Certifying the spin gap of a C₁₂H₁₀ non-Kekulé diradical with one square and one pentagon in the Hubbard model

The molecule is C₁₂H₁₀, with the SMILES [CH2]C=C1C=CC=C1C1=CC([CH2])=C1. Its 12 carbons, numbered in that order, have one π orbital each, and the 13 bonds are 1–2–…–11, 3–7, 8–12 and 10–12. The Hamiltonian is H = −t Σ hᵢⱼ + U Σ nᵢ↑nᵢ↓, where hᵢⱼ = Σσ (c†ᵢσ cⱼσ + h.c.) hops along a bond. Here t = 1 and U = 1, so energies are in units of t.

For 12 π electrons in this finite lattice model, E(S) is the lowest energy with total spin S. Which spin lies lowest, and by how much?

Bounds are rounded outwards (lower ones down, upper ones up). Gaps and ratios come from the rounded numbers.

The Hückel levels are −2.412, −2.016, −1.277, −1, −0.456, −0.323, 0, 0.599, 1, 1.635, 1.899 and 2.352, so 12 free electrons close a shell below a gap of 0.323. Atom by atom, the frontier orbitals are (0.35, 0.11, −0.31, 0.17, 0.37, −0.05, −0.38, 0.24, 0.23, −0.17, −0.51, 0.23) at −0.323 and (0, 0, 0, 0, 0, 0, 0, 0, 0.71, 0, 0, −0.71) at 0. The odd ring on atoms 3, 4, 5, 6 and 7 puts the graph outside Lieb's theorem. The table has the first four of the seven possible spins.

S | multiplets | free electrons | E(S) ≤ (Lanczos vector)
0 | 226,512 | −14.97 | −12.0428
1 | 382,239 | −14.65 | −12.0239
2 | 196,625 | −13.59 | −11.1877
3 | 44,044 | −11.59 | −9.5194

The trial states suggest Δ = E(1) − E(0) ≈ 0.0189, but a positive lower bound on Δ needs a lower bound on E(1) above −12.0428. We minimize ⟨H⟩ over moments for which ⟨A†B⟩ is a positive semidefinite matrix, and verify the dual solution in interval arithmetic. The sector enters as ⟨A†Z⟩ = 0 for Z = Σnᵢ − 12 and the total Sᶻ − S and S⁺, which annihilate a multiplet's top state. Moments are averaged over the symmetry (9↔12). Rung 0 draws A and B from 1, cᵢσ, nᵢ, nᵢ↑nᵢ↓, cᵢ↑cᵢ↓ and the spins Sᵢ, and each later rung adds a family, all together with adjoints, spin-rotated images and i ↔ j.

rung | added | moments | seconds | E(0) ≥ | E(1) ≥ | Δ ≥ | Δ ≤
0 | – | 413 and 758 | 0.7 | −14.5576 | −14.5522 | −2.5094 | 2.5337
1 | nᵢ↓cᵢ↑ on the 12 atoms | 580 and 1092 | 1.2 | −12.4911 | −12.2632 | −0.2204 | 0.4672
2 | Sᶻᵢcⱼ↑ + S⁻ᵢcⱼ↓ on the 13 bonds | 1201 and 2375 | 9.4 | −12.2324 | −12.1383 | −0.0955 | 0.2085
3 | nᵢcⱼ↑ on the 13 bonds | 2178 and 4358 | 49 | −12.2091 | −12.1156 | −0.0728 | 0.1852

No rung proves Δ > 0: the last leaves 0.0917 between the bounds on E(1), which is 4.9 times the expected gap. The differences of each rung's two lower bounds, 0.2279, 0.0941 and 0.0935 from rung 1 on, are only estimates. At rung 1, a rotation-invariant mixture with only ⟨S²⟩ ≥ 2 has 580 moments and gives E(1) ≥ −12.4911, a loss of 0.2279. Keeping Sᶻ = 1 but dropping the condition on S⁺ gives −12.2632, with no loss at these digits.

Some uncertified moments at rung 3, beside the symmetry-averaged trial states', are:

moment | S = 0, optimum | S = 0, trial | S = 1, optimum | S = 1, trial
⟨Sᶻ₁⟩ | 0.000 | 0.000 | 0.074 | 0.062
⟨Sᶻ₂⟩ | 0.000 | 0.000 | −0.002 | −0.005
⟨Sᶻ₃⟩ | 0.000 | 0.000 | 0.053 | 0.046
⟨Sᶻ₄⟩ | 0.000 | 0.000 | 0.023 | 0.007
⟨Sᶻ₅⟩ | 0.000 | 0.000 | 0.070 | 0.083
⟨Sᶻ₆⟩ | 0.000 | 0.000 | 0.012 | −0.020
⟨Sᶻ₇⟩ | 0.000 | 0.000 | 0.075 | 0.097
⟨Sᶻ₈⟩ | 0.000 | 0.000 | −0.002 | −0.010
⟨h₁₂⟩ | 1.645 | 1.742 | 1.629 | 1.675
⟨h₂₃⟩ | 0.960 | 0.859 | 0.972 | 0.927
⟨h₃₄⟩ | 1.229 | 1.220 | 1.247 | 1.346
⟨h₃₇⟩ | 0.836 | 1.018 | 0.791 | 0.756
⟨h₄₅⟩ | 1.206 | 1.260 | 1.164 | 1.100
⟨h₅₆⟩ | 1.273 | 1.315 | 1.297 | 1.364
⟨h₆₇⟩ | 1.161 | 1.163 | 1.123 | 1.112
⟨h₇₈⟩ | 1.019 | 0.912 | 1.066 | 1.093
electrons per orbital at −0.456 | 1.844 | 1.978 | 1.808 | 1.966
electrons per orbital at −0.323 | 1.345 | 1.950 | 1.117 | 0.998
electrons per orbital at 0.000 | 0.751 | 0.037 | 0.992 | 1.000
electrons per orbital at 0.599 | 0.050 | 0.034 | 0.083 | 0.038

For other values of U the first rungs give these lower bounds on Δ.

U | E(0) ≤ | E(1) ≤ | difference | rung 1 | rung 2
2 | −9.762 | −9.839 | −0.077 | −0.728 | −0.378
4 | −6.748 | −6.776 | −0.028 | −1.206 | −0.564
8 | −3.914 | −3.916 | −0.002 | −1.195 | −0.500
16 | −2.059 | −2.057 | 0.002 | −0.781 | −0.290